Ising three-leg ladder, with J₁, J₂, J₃, J₄, J₅ and h

Each cell of an infinite three-leg ladder has spins a, b and c, each ±1. A prime marks a spin of the previous cell. The energy is the sum over cells of w = J₁(ab + bc) + J₂(aa′ + cc′) + J₃bb′ + J₄(ab′ + bc′) + J₅(aba′b′ + bcb′c′) − h(a + b + c). Bound the least energy per cell, E₀, over all sequences, for (J₁, J₂, J₃, J₄, J₅, h) = (3, 1, −3, −5, 4, 1), (8, 3, 7, 4, 2, 8) and (3, 7, 7, 3, −1, 11).

A sequence is a walk v → v′ on 8 states, the last cell, and w(x) is the cost of appending x. For any function u, u(v′) − u(v) telescopes, so E₀ ≥ min [w + u(v′) − u(v)] over all steps. Any cycle's mean cost is an upper bound, and the best u reaches the minimum mean cycle.

For (3, 1, −3, −5, 4, 1), no step is cheaper than appending ++− to −++, so E₀ ≥ −2 − 3 − 10 − 8 − 1 = −24. Let fₖ(v) = min [w + fₖ₋₁(v′)], with f₀ = 0, be the least cost of k steps from v.

v | w(+++) | w(++−) | w(+−+) | w(+−−) | w(−++) | w(−+−) | w(−−+) | w(−−−) | f₁ | f₂ | f₃ | f₄
+++ | 0 | −14 | −10 | 4 | −4 | −18 | 14 | 28 | −18 | −28 | −48 | −62
++− | 0 | 6 | −14 | −12 | −4 | 2 | 10 | 12 | −14 | −34 | −48 | −72
+−+ | 0 | 2 | 10 | 8 | −8 | −6 | −2 | −4 | −8 | −32 | −46 | −66
+−− | 16 | 6 | −10 | 8 | 8 | −2 | −22 | −4 | −22 | −36 | −60 | −74
−++ | −10 | −24 | −4 | 10 | 6 | −8 | 8 | 22 | −24 | −38 | −58 | −72
−+− | −10 | −4 | −8 | −6 | 6 | 12 | 4 | 6 | −10 | −28 | −42 | −66
−−+ | 6 | 8 | 0 | −2 | −14 | −12 | 8 | 6 | −14 | −38 | −52 | −72
−−− | 22 | 12 | −20 | −2 | 2 | −8 | −12 | 6 | −20 | −28 | −52 | −66

Cutting the walk into free pieces of k steps gives E₀ ≥ min fₖ/k = −24, −19, −20, −37/2. Karp's algorithm finds the cycle (++− +−− −−+ −++), which gives E₀ ≤ −18, leaving gaps of 14%, 2.3%, 4.7%, 1.2%. Gaps are relative to the full range of the energy per cell, from the minimum to the maximum mean cycle, 43. Take u = min [fₖ + 18k] over k = 0 to 4. Then no excess Δ = w + u(v′) − u(v) + 18 is negative:

v | u | Δ(+++) | Δ(++−) | Δ(+−+) | Δ(+−−) | Δ(−++) | Δ(−+−) | Δ(−−+) | Δ(−−−)
+++ | 0 | 18 | 4 | 8 | 16 | 8 | 0 | 30 | 44
++− | 0 | 18 | 24 | 4 | 0 | 8 | 20 | 26 | 28
+−+ | 0 | 18 | 20 | 28 | 20 | 4 | 12 | 14 | 12
+−− | −6 | 40 | 30 | 14 | 26 | 26 | 22 | 0 | 18
−++ | −6 | 14 | 0 | 20 | 28 | 24 | 16 | 30 | 44
−+− | 0 | 8 | 14 | 10 | 6 | 18 | 30 | 20 | 22
−−+ | −2 | 26 | 28 | 20 | 12 | 0 | 8 | 26 | 24
−−− | −2 | 42 | 32 | 0 | 12 | 16 | 12 | 6 | 24

Δ vanishes along −++ → ++− → +−− → −−+ → −++, which repeats (++− +−− −−+ −++), so E₀ = 2J₄ − 2J₅ = −18. No other cycle ties. A cheapest fault, …(++− +−− −−+ −++) ++− −++ (++− +−− −−+ −++)…, pays 8 on ++− → −++. Now vary J₃ alone. As E₀ is concave, certificates at the crossings and limits (not shown) prove the whole table.

a ground state | E₀ | range
(+++ −+−) | J₃ − 11 | J₃ ≤ −7
(++− +−− −−+ −++) | −18 | −7 ≤ J₃ ≤ 5
(++− +−+ −++) | (−49 − J₃)/3 | 5 ≤ J₃ ≤ 19/2
(+−+ −+−) | −10 − J₃ | J₃ ≥ 19/2

For (8, 3, 7, 4, 2, 8), no step is cheaper than appending +−+ to −++, so E₀ ≥ −16 − 7 − 8 = −31.

v | w(+++) | w(++−) | w(+−+) | w(+−−) | w(−++) | w(−+−) | w(−−+) | w(−−−) | f₁ | f₂ | f₃ | f₄
+++ | 17 | 7 | −29 | 1 | −1 | −11 | −7 | 23 | −29 | −44 | −71 | −94
++− | −1 | 9 | −23 | 11 | −19 | −9 | −1 | 33 | −23 | −50 | −65 | −92
+−+ | −13 | −15 | −15 | 7 | −7 | −9 | 15 | 37 | −15 | −42 | −65 | −84
+−− | −23 | −21 | −17 | 25 | −17 | −15 | 13 | 55 | −23 | −52 | −71 | −94
−++ | 7 | −3 | −31 | −1 | 9 | −1 | −5 | 25 | −31 | −46 | −73 | −96
−+− | −11 | −1 | −25 | 9 | −9 | 1 | 1 | 35 | −25 | −40 | −67 | −90
−−+ | −15 | −17 | −25 | −3 | −5 | −7 | 25 | 47 | −25 | −44 | −67 | −90
−−− | −25 | −23 | −27 | 15 | −15 | −13 | 23 | 65 | −27 | −54 | −73 | −96

So E₀ ≥ min fₖ/k = −31, −27, −73/3, −24. Karp's algorithm finds the cycle (++− −++ +−+), which gives E₀ ≤ −65/3, leaving gaps of 11%, 6.2%, 3.1%, 2.7%. Gaps are relative to the full range, 260/3. Take u = min [fₖ + (65/3)k] over k = 0 to 4. Then no excess Δ = w + u(v′) − u(v) + 65/3 is negative:

v | u | Δ(+++) | Δ(++−) | Δ(+−+) | Δ(+−−) | Δ(−++) | Δ(−+−) | Δ(−−+) | Δ(−−−)
+++ | −22/3 | 116/3 | 88/3 | 0 | 64/3 | 56/3 | 44/3 | 56/3 | 124/3
++− | −20/3 | 20 | 92/3 | 16/3 | 92/3 | 0 | 16 | 24 | 152/3
+−+ | 0 | 4/3 | 0 | 20/3 | 20 | 16/3 | 28/3 | 100/3 | 48
+−− | −26/3 | 0 | 8/3 | 40/3 | 140/3 | 4 | 12 | 40 | 224/3
−++ | −28/3 | 92/3 | 64/3 | 0 | 64/3 | 92/3 | 80/3 | 68/3 | 136/3
−+− | −10/3 | 20/3 | 52/3 | 0 | 76/3 | 20/3 | 68/3 | 68/3 | 148/3
−−+ | −10/3 | 8/3 | 4/3 | 0 | 40/3 | 32/3 | 44/3 | 140/3 | 184/3
−−− | −32/3 | 0 | 8/3 | 16/3 | 116/3 | 8 | 16 | 52 | 260/3

Δ vanishes along +−+ → ++− → −++ → +−+, which repeats (++− −++ +−+), so E₀ = (−2J₁ − 2J₂ − J₃ − 2J₄ − 2J₅ − 3h)/3 = −65/3. No other cycle ties. A cheapest fault, …(++− −++ +−+) +++ +−+ (++− −++ +−+)…, pays 4/3 on +−+ → +++. Now vary h ≥ 0 alone.

a ground state | E₀ | range
(+−+ −+−) | −17 | 0 ≤ h ≤ 10/3
(++− −++ +−+) | (−41 − 3h)/3 | 10/3 ≤ h ≤ 26/3
(+++ +−+) | −5 − 2h | 26/3 ≤ h ≤ 46
(+++) | 41 − 3h | h ≥ 46

For (3, 7, 7, 3, −1, 11), no step is cheaper than appending +++ to −−−, so E₀ ≥ 6 − 14 − 7 − 6 − 2 − 33 = −56.

v | w(+++) | w(++−) | w(+−+) | w(+−−) | w(−++) | w(−+−) | w(−−+) | w(−−−) | f₁ | f₂ | f₃ | f₄
+++ | −2 | 2 | −8 | 4 | −4 | 0 | −2 | 10 | −8 | −46 | −58 | −92
++− | −20 | 8 | −18 | 26 | −22 | 6 | −12 | 32 | −22 | −46 | −74 | −92
+−+ | −18 | −18 | −4 | 12 | −12 | −12 | 18 | 34 | −18 | −46 | −64 | −92
+−− | −40 | −8 | −10 | 30 | −34 | −2 | 12 | 52 | −40 | −58 | −86 | −104
−++ | −14 | −10 | −24 | −12 | 8 | 12 | 14 | 26 | −24 | −52 | −70 | −98
−+− | −32 | −4 | −34 | 10 | −10 | 18 | 4 | 48 | −34 | −52 | −80 | −98
−−+ | −34 | −34 | −16 | 0 | 4 | 4 | 30 | 46 | −34 | −56 | −80 | −108
−−− | −56 | −24 | −22 | 18 | −18 | 14 | 24 | 64 | −56 | −64 | −102 | −114

So E₀ ≥ min fₖ/k = −56, −32, −34, −57/2. Karp's algorithm finds the cycle (+++ −−−), which gives E₀ ≤ −23, leaving gaps of 38%, 10%, 13%, 6.3%. Gaps are relative to the full range, 87. Take u = min [fₖ + 23k] over k = 0 to 4. Then no excess Δ = w + u(v′) − u(v) + 23 is negative:

v | u | Δ(+++) | Δ(++−) | Δ(+−+) | Δ(+−−) | Δ(−++) | Δ(−+−) | Δ(−−+) | Δ(−−−)
+++ | 0 | 21 | 20 | 15 | 10 | 13 | 12 | 5 | 0
++− | −5 | 8 | 31 | 10 | 37 | 0 | 23 | 0 | 27
+−+ | 0 | 5 | 0 | 19 | 18 | 5 | 0 | 25 | 24
+−− | −17 | 0 | 27 | 30 | 53 | 0 | 27 | 36 | 59
−++ | −6 | 15 | 14 | 5 | 0 | 31 | 30 | 27 | 22
−+− | −11 | 2 | 25 | 0 | 27 | 18 | 41 | 22 | 49
−−+ | −16 | 5 | 0 | 23 | 22 | 37 | 32 | 53 | 52
−−− | −33 | 0 | 27 | 34 | 57 | 32 | 59 | 64 | 87

Δ vanishes along −−− → +++ → −−−, which repeats (+++ −−−), so E₀ = 2J₁ − 2J₂ − J₃ − 2J₄ + 2J₅ = −23. The only other such cycles, (++− −−+), (+−+ −+−) and (+−− −++), share no state with it or each other, so there is no residual entropy. Now vary h ≥ 0 alone.

a ground state | E₀ | range
(+++ −−−) | −23 | 0 ≤ h ≤ 38/3
(++− −++ +−+) | (−31 − 3h)/3 | 38/3 ≤ h ≤ 58/3
(+++ +−+) | 9 − 2h | 58/3 ≤ h ≤ 22
(+++) | 31 − 3h | h ≥ 22